Power iteration with two-sided bounds for atoms coupled to cavities on a square pyramid

The bonds ⟨ij⟩ are 1–2, 1–4, 1–5, 2–3, 2–5, 3–4, 3–5, 4–5. N bosonic excitations hop by −Σ t(bᵢ†bⱼ + bⱼ†bᵢ). On sites 1, 2, 3 and 4 a two-level atom holds at most one, at energy δ, and elsewhere a cavity holds any number, at energy 0. Enclose the lowest eigenvalue E₀ for
  (a) N = 5; t = 1; δ = −2
  (b) N = 5; t = 1; δ = −1
  (c) N = 5; t = 1; δ = −4

Bounds are rounded outwards (lower ones down, upper ones up). Percentages come from the rounded numbers as printed.

(a) Use the symmetric wavefunction ψ of the N positions, labelled by the sites' occupations. A hop from a site with n bosons then carries a factor n. No off-diagonal element is positive, so by Perron–Frobenius some ground state is nonnegative and has every symmetry. Up to the site permutations (1 2 3 4) and (1 3), the amplitudes (with their weights) are ψ₁ on 11111 (120), ψ₂ on 11102 (240), ψ₃ on 11003 (80), ψ₄ on 10103 (40), ψ₅ on 10004 (20), ψ₆ on 00005 (1). The weight w counts the configurations that share an amplitude, times N!/Π nᵢ!. H is symmetric for the squared norm Σ wψ², and ⟨H⟩ = Σ wψ(Hψ)/Σ wψ². On the amplitudes, H acts as
  (Hψ)₁ = −8ψ₁ − 4ψ₂
  (Hψ)₂ = −2ψ₁ − 8ψ₂ − 2ψ₃ − ψ₄
  (Hψ)₃ = −6ψ₂ − 4ψ₃ − 2ψ₄ − 2ψ₅
  (Hψ)₄ = −6ψ₂ − 4ψ₃ − 4ψ₄ − 2ψ₅
  (Hψ)₅ = −8ψ₃ − 4ψ₄ − 4ψ₅ − ψ₆
  (Hψ)₆ = −20ψ₅

For any positive ψ, E₀ lies between the least and the greatest ratio Hψ/ψ (Collatz–Wielandt), taken entry by entry. A well-chosen constant minus H amplifies the ground state, at least for the first few steps. Apply −5 − H repeatedly, removing common factors. Each row gives valid bounds, rounded outwards, with the first entry that sets each, and the best are kept:
ψ | Hψ | least ratio | greatest ratio
(1, 1, 1, 1, 1, 1) | (−12, −13, −14, −16, −17, −20) | −20.0000 (ψ₆) | −12.0000 (ψ₁)
(7, 8, 9, 11, 12, 15) | (−88, −107, −130, −152, −179, −240) | −16.0000 (ψ₆) | −12.5714 (ψ₁)
(53, 67, 85, 97, 119, 165) | (−692, −909, −1174, −1368, −1709, −2380) | −14.4243 (ψ₆) | −13.0566 (ψ₁)
The last ψ has ⟨H⟩ = (−4401120 − 14616720 − 7983200 − 5307840 − 4067420 − 392700)/(337080 + 1077360 + 578000 + 376360 + 283220 + 27225) ≤ −13.7236.

Hence −14.4243 ≤ E₀ ≤ −13.7236, a gap of 12% of the trial energy's depth below the best unsymmetrized configuration (at −8). Numerically (uncertified) E₀ ≈ −13.7543, so the lower bound has 96% of the slack.

(b) Now
  (Hψ)₁ = −4ψ₁ − 4ψ₂
  (Hψ)₂ = −2ψ₁ − 5ψ₂ − 2ψ₃ − ψ₄
  (Hψ)₃ = −6ψ₂ − 2ψ₃ − 2ψ₄ − 2ψ₅
  (Hψ)₄ = −6ψ₂ − 4ψ₃ − 2ψ₄ − 2ψ₅
  (Hψ)₅ = −8ψ₃ − 4ψ₄ − 3ψ₅ − ψ₆
  (Hψ)₆ = −20ψ₅

Apply −4 − H repeatedly:
ψ | Hψ | least ratio | greatest ratio
(1, 1, 1, 1, 1, 1) | (−8, −10, −12, −14, −16, −20) | −20.0000 (ψ₆) | −8.0000 (ψ₁)
(2, 3, 4, 5, 6, 8) | (−20, −32, −48, −56, −78, −120) | −15.0000 (ψ₆) | −10.0000 (ψ₁)
(6, 10, 16, 18, 27, 44) | (−64, −112, −182, −214, −325, −540) | −12.2728 (ψ₆) | −10.6666 (ψ₁)
(40, 72, 118, 142, 217, 364) | (−448, −818, −1386, −1622, −2527, −4340) | −11.9231 (ψ₆) | −11.2000 (ψ₁)
The last ψ has ⟨H⟩ = −51129180/4430916 ≤ −11.5391.

Hence −11.9231 ≤ E₀ ≤ −11.5391, a gap of 5.1% of the trial energy's depth below the best unsymmetrized configuration (at −4). Numerically E₀ ≈ −11.5446, so the lower bound has 99% of the slack.

(c) Now
  (Hψ)₁ = −16ψ₁ − 4ψ₂
  (Hψ)₂ = −2ψ₁ − 14ψ₂ − 2ψ₃ − ψ₄
  (Hψ)₃ = −6ψ₂ − 8ψ₃ − 2ψ₄ − 2ψ₅
  (Hψ)₄ = −6ψ₂ − 4ψ₃ − 8ψ₄ − 2ψ₅
  (Hψ)₅ = −8ψ₃ − 4ψ₄ − 6ψ₅ − ψ₆
  (Hψ)₆ = −20ψ₅

Apply −10 − H repeatedly:
ψ | Hψ | least ratio | greatest ratio
(1, 1, 1, 1, 1, 1) | (−20, −19, −18, −20, −19, −20) | −20.0000 (ψ₁) | −18.0000 (ψ₃)
(10, 9, 8, 10, 9, 10) | (−196, −172, −156, −184, −168, −180) | −19.6000 (ψ₁) | −18.0000 (ψ₆)
(48, 41, 38, 42, 39, 40) | (−932, −788, −712, −812, −746, −780) | −19.5000 (ψ₆) | −18.7368 (ψ₃)
(226, 189, 166, 196, 178, 190) | (−4372, −3626, −3210, −3722, −3370, −3560) | −19.3452 (ψ₁) | −18.7368 (ψ₆)
The last ψ has ⟨H⟩ = −367526880/19113060 ≤ −19.2290.

Hence −19.3452 ≤ E₀ ≤ −19.2290, a gap of 3.6% of the trial energy's depth below the best unsymmetrized configuration (at −16). Numerically E₀ ≈ −19.2314, so the lower bound has 98% of the slack.